Relaxation rate of a kinetically constrained three-state chain

In equilibrium the sites of an infinite chain independently hold 0, 1 or 2, with probabilities 1/3, 1/3 and 1/3. Site i is redrawn at rate 1 in the surroundings 0·0, 0·1, 0·2, 1·1, 1·2, 2·0, 2·1 (the dot is site i), and is frozen otherwise. Bound the generator's gap Δ.

All bounds are rounded outwards (lower ones down, upper ones up). The percentage width comes from the printed bounds.

Minus the generator is H = Σhᵢ, where hᵢ = g(1 − average over site i), and the rate g depends on the context, which is written with a dot for that site. A site with 1 on its right is always mobile, so that string can spread to free any site, and only constants are invariant.

On 2 free sites (in parentheses) between fixed ones, the slowest blocks of H are
0(00,01,02,10,11,12,20,21,22)0 (and 3 more with this spectrum): [[4,−1,−1,−1,0,0,−1,0,0], [−1,4,−1,0,−1,0,0,−1,0], [−1,−1,4,0,0,−1,0,0,−1], [−1,0,0,2,0,0,−1,0,0], [0,−1,0,0,2,0,0,−1,0], [0,0,−1,0,0,2,0,0,−1], [−1,0,0,−1,0,0,4,−1,−1], [0,−1,0,0,−1,0,−1,4,−1], [0,0,−1,0,0,−1,−1,−1,4]]/3, characteristic polynomial x(x − 1)²(x − 2)²(3x² − 6x + 2)², eigenvalues 0, (3 − √3)/3 (×2), 1 (×2), (3 + √3)/3 (×2), 2 (×2)
1(00,01,02,11,12,20,21,22)0 (and 3 more with this spectrum): [[2,−1,−1,0,0,0,0,0], [−1,4,−1,−1,0,0,−1,0], [−1,−1,4,0,−1,0,0,−1], [0,−1,0,2,0,0,−1,0], [0,0,−1,0,2,0,0,−1], [0,0,0,0,0,2,−1,−1], [0,−1,0,−1,0,−1,4,−1], [0,0,−1,0,−1,−1,−1,4]]/3, characteristic polynomial x(3x − 2)(3x − 4)(x − 2)(3x² − 6x + 2)², eigenvalues 0, (3 − √3)/3 (×2), 2/3, 4/3, (3 + √3)/3 (×2), …

A short certificate, checked exactly, is M = 0.26{h₁,h₂} + 0.48{h₂,h₃} + 0.26{h₃,h₄} + 0.5{h₁,h₃} + 0.5{h₂,h₄} + {h₁,h₄} + ΣᵢΣ_P aᵢ(P) Pᵢ ≥ 0, where h = ΣP, with one projector P for each context:
context | a₁, a₂, a₃, a₄ | 1 − Σa
0·0 | 0, 0.25, 0.5, 0.2 | 0.05
0·1 | 0.1, 0.33, 0.33, 0.19 | 0.05
0·2 | 0.12, 0.4, 0.34, 0.09 | 0.05
1·1 | 0.2, 0.5, 0.2, 0.05 | 0.05
1·2 | 0.12, 0.34, 0.35, 0.14 | 0.05
2·0 | 0.12, 0.36, 0.35, 0.12 | 0.05
2·1 | 0.12, 0.34, 0.38, 0.11 | 0.05
The anticommutators have total weight 1 at each distance up to 3, as in H², and farther terms commute and have products ≥ 0. So the translates of M add up to at most H² − 0.05H, and Δ ≥ 0.05.

Upper bounds. A test function Σₓe^(ikx)uₓ gives Δ ≤ f/S, its Dirichlet form over its variance, per site. Below, [w] is 1 where the string w occurs and 0 elsewhere. For u = [222] at k = 0, f sums probability × rate × |change|² over one direction of each move that contributes: 0(2→0)22 1/81 × 1/3 × 1; 0(2→1)22 1/81 × 1/3 × 1; 1(2→0)22 1/81 × 1/3 × 1; 1(2→1)22 1/81 × 1/3 × 1; 22(2→0)0 1/81 × 1/3 × 1; 22(2→0)1 1/81 × 1/3 × 1; 22(2→1)0 1/81 × 1/3 × 1; 22(2→1)1 1/81 × 1/3 × 1. S is the Fourier sum of the covariances at all distances. The best few distinct bounds from each length of string, with k the best multiple of π/2 or π/3 for each u:
u | mean | covariance at distance 0, 1, … | k | S | f | Δ ≤
[0] | 1/3 | 2/9 | 0 | 2/9 | 14/81 | 7/9
[10] | 1/9 | 8/81, −1/81 | π | 10/81 | 8/81 | 4/5
[22] | 1/9 | 8/81, 2/81 | 0 | 4/27 | 8/81 | 2/3
[120] | 1/27 | 26/729, −1/729, −1/729 | π/2 | 28/729 | 8/243 | 6/7
[222] | 1/27 | 26/729, 8/729, 2/729 | 0 | 46/729 | 8/243 | 12/23
Optimizing u on 1, 2, 3, 4, 5 sites (2, 6, 18, 54, 162 parameters, 0.1 s) gives Δ ≤ 7/9, 2/3, 0.445, 0.372, 0.330 at k = 0.

Lower bounds. Let εₘ be the least nonzero level of m consecutive terms with the worst fixed boundary. Terms more than 1 apart commute, so their products are ≥ 0, and ‖h‖ ≤ 1. Squaring the block and adding its translates, as Knabe did, then gives Δ ≥ (mεₘ − 1)/(m − 1), which no length below makes positive. Gosset and Mozgunov's weights j(m + 1 − j) on the terms give (35/32)(ε₅ − 1/7) at m = 5. More flexibly, a semidefinite program makes Σᵢⱼhᵢhⱼ/(m − |i − j|) − γΣhᵢ/m + Y⊗1 − 1⊗Y ≥ 0 on the block, where Y acts on the excited states of m − 1 terms, within each class of strings that they connect. Over all translates Y cancels and only distant products are missing, so H² ≥ γH and Δ ≥ γ.
m | largest matrix | εₘ ≥ | that boundary | Gosset–Mozgunov | unknowns in Y | γ | seconds
2 | 9 | 0.4226 | 0…0 | none | 21 | fails (≈ −0.14) | 0.03
3 | 27 | 0.1835 | 1…0 | none | 292 | 0.0290 | 0.1
4 | 81 | 0.1808 | 2…2 | none | 3108 | 0.0993 | 7
5 | 243 | 0.1749 | 1…2 | 0.0350 | – | not run | 0.2

What mattered at m = 3. Each version of that inequality is limited by a worst block state (uncertified), whose products at distance 0, 1, … add up to about the best γ, in units of its energy. With Y = 0 it has 25, 50, 25% of its energy on successive terms (averaged over degenerate states), whereas Y forces equal shares.
version | % of its energy in the leading contexts | products by distance | γ
Y = 0 | 1·2: 20.8, 2·0: 20.8, 0·0: 16.7, 1·1: 16.7, the rest: 25.0 | 1.000, −1.225, ≈0 | none
no products beyond distance 1 | 1·2: 21, 2·0: 21, 0·2: 20, 2·1: 20, the rest: 18 | 1.000, −1.075 | none
full | 1·2: 23, 2·0: 23, 0·2: 19, 2·1: 19, the rest: 16 | 1.0000, −0.9983, 0.0273 | 0.0290

So 0.0993 ≤ Δ ≤ 0.330, a width of 70% of the upper bound.